Local-energy lower bounds in the ³Pᵉ sector of charges −1, −1, +3 with masses 1, 1, 8

Particles 1, 2 and 3 have charges −1, −1, +3 and masses 1, 1, 8, and move in continuous space. The first two are identical, with spin ½. With ħ = 1,
H = p₁²/2 + p₂²/2 + p₃²/16 − 3/r₁ − 3/r₂ + 1/r₁₂,
where r₁ and r₂ are measured from particle 3 and p₃ = −p₁ − p₂.
The ³Pᵉ sector has L = 1, even parity and antisymmetry in the positions of 1 and 2. It has no s orbitals, so its continuum starts at E∞ = −1, the 2p energy of the pair (1, 3), whose reduced mass is 8/9. Bound the bottom E₁ of its spectrum from below without knowing any higher level, with gaps relative to the binding energy B = E∞ − E₁.

Bounds and the final range are rounded outwards (lower ends down, upper ends up). Gaps come from the printed numbers.

Barta's inequality. Every function of the sector with L_z = 1 is A times a function of r₁, r₂, r₁₂, with wⱼ = xⱼ + iyⱼ and A = w₁z₂ − z₁w₂. Take φ = N exp(−S) with N = A, which needn't be normalizable. Writing ψ = φf gives ⟨H⟩ = ∫ |φ|² Σᵢ|∇ᵢf|²/(2mᵢ) + ⟨Hφ/φ⟩, so E₁ is at least the infimum of the local energy Hφ/φ = V + Σᵢ(ΔᵢS − |∇ᵢS|² + 2∇ᵢS·∇ᵢN/N)/(2mᵢ), as the kinetic energy annihilates N. The poles of the potential V cancel if S's slope in each distance is exactly that pair's reduced mass times its attraction, divided by 1 plus the order of N's zero where that pair meets, here (8/9) × 3/2 and −0.5 × 1/2. That gives S₀ = (4/3)r₁ + (4/3)r₂ − 0.25r₁₂ and, with θᵢ the angle at particle i,
Hφ/φ = −2.0625 + (1/3) cos θ₁ + (1/3) cos θ₂ − (2/9) cos θ₃.
This is least on a straight line, since a stationary triangle would need all three cosines' coefficients to share a strict sign. With particle 1, 2 or 3 in the middle it is −329/144, −329/144 or −169/144, so E₁ ≥ −329/144. Dropping the repulsion and p₃² gives −2.25, which is better. From above, 145 Hylleraas terms give E₁ ≤ −1.592692, which sets the scale B ≈ 0.5927.

Cubic corrections. Take S = S₀ + P/(ℓ² + r₁² + r₂²) with ℓ = 3, where the cubic P leaves those slopes unchanged wherever two particles meet. Hφ/φ is concave in P, so the best P solves a convex problem. Its terms were dropped one at a time, always the one least missed on a sample of triangles. The table admits them in the reverse order, and gives the best bound so far:
term added | E₁ ≥ | gap/B
r₁₂² | −329/144 | 1.2
(r₁³ + r₂³) | −1.985 | 0.66
(r₁ + r₂)(r₁r₂ − r₁₂²) | −1.849 | 0.43
[r₁r₂(r₁ + r₂ − r₁₂) + r₁₂(r₁² + r₂²)/2] | −1.845 | 0.43
r₁₂³ | −1.74 | 0.25
(r₁² + r₂²) | −1.713 | 0.20
With all the terms, ℓ = 1 gives −1.745, ℓ = 7 gives −1.747 and ℓ = 20 gives −1.922.

Certificates. Clearing denominators turns Hφ/φ − E into a polynomial of degree 11, and its Bernstein coefficients are checked to be nonnegative on boxes of size and shape that cover all triangles, however large. With P's coefficients rounded, which can cost a little,
P = 0.73r₁₂² − 0.46(r₁³ + r₂³) proves E₁ ≥ −1.987;
P = 0.6r₁₂² − 0.24(r₁³ + r₂³) − 0.062(r₁ + r₂)(r₁r₂ − r₁₂²) proves E₁ ≥ −1.851;
P = 0.473(r₁² + r₂²) + 0.393r₁₂² − 0.393(r₁³ + r₂³) − 0.119r₁₂³ − 0.213(r₁ + r₂)(r₁r₂ − r₁₂²) + 0.236[r₁r₂(r₁ + r₂ − r₁₂) + r₁₂(r₁² + r₂²)/2] proves E₁ ≥ −1.713. On a few triangles, the local energy of S₀ compares as follows with that for the last P, whose three parts use the unrounded slopes:
r₁, r₂, r₁₂ | Hφ/φ for S₀ | S's three slopes | V | terms linear in S | quadratic term | Hφ/φ
1, 5, 6 | −1.17 | 1.39, 0.939, 0.00966 | −3.433 | 3.553 | −1.445 | −1.325
2, 3, 4 | −1.49 | 1.26, 1.08, 0.0259 | −2.25 | 2.13 | −1.56 | −1.68
2, 10, 10 | −1.72 | 1.39, 0.879, 0.0228 | −1.70 | 1.76 | −1.55 | −1.49
3, 4, 5 | −1.60 | 1.20, 1.03, 0.0451 | −1.55 | 1.41 | −1.47 | −1.61
4, 5, 1 | −2.28 | 1.22, 1.07, −0.162 | −0.350 | 0.525 | −1.685 | −1.510
6, 8, 10 | −1.60 | 1.18, 0.977, 0.0461 | −0.78 | 0.68 | −1.39 | −1.49

What holds the cubic bound down at ℓ = 3. The dual optimum (uncertified) is a distribution over the triangles where Hφ/φ is least, here with r₁ ≤ r₂. Each row merges nearby triangles and shows the heaviest:
weight | r₁, r₂, r₁₂
66% | 2.18, 2.19, 3.46
20% | 0.72, 1.51, 0.79 (flat)
10% | infinitely large, as ≈ 0 : 1.00 : 1.00 (flat)
4% | infinitely large, as 1.00 : 1.00 : ≈ 0 (flat)
< 1% | all others

Higher degrees. Take S = S₀ + P/(ℓ² + r₁² + r₂²)ⁿ, with P of degree 2n + 1 and ℓ from a coarse scan:
n | coefficients | ℓ | E₁ ≥ | gap/B | seconds
1 | 6 | 3 | −1.713 | 0.20 | 0.4
2 | 23 | 3 | −1.6076 | 0.025 | 2
3 | 55 | 2 | −1.59506 | 0.0040 | 9
4 | 106 | 2 | −1.593071 | 6.4e-4 | 40
So −1.593071 ≤ E₁ ≤ −1.592692. The binding energy lies between 0.592692 and 0.593071.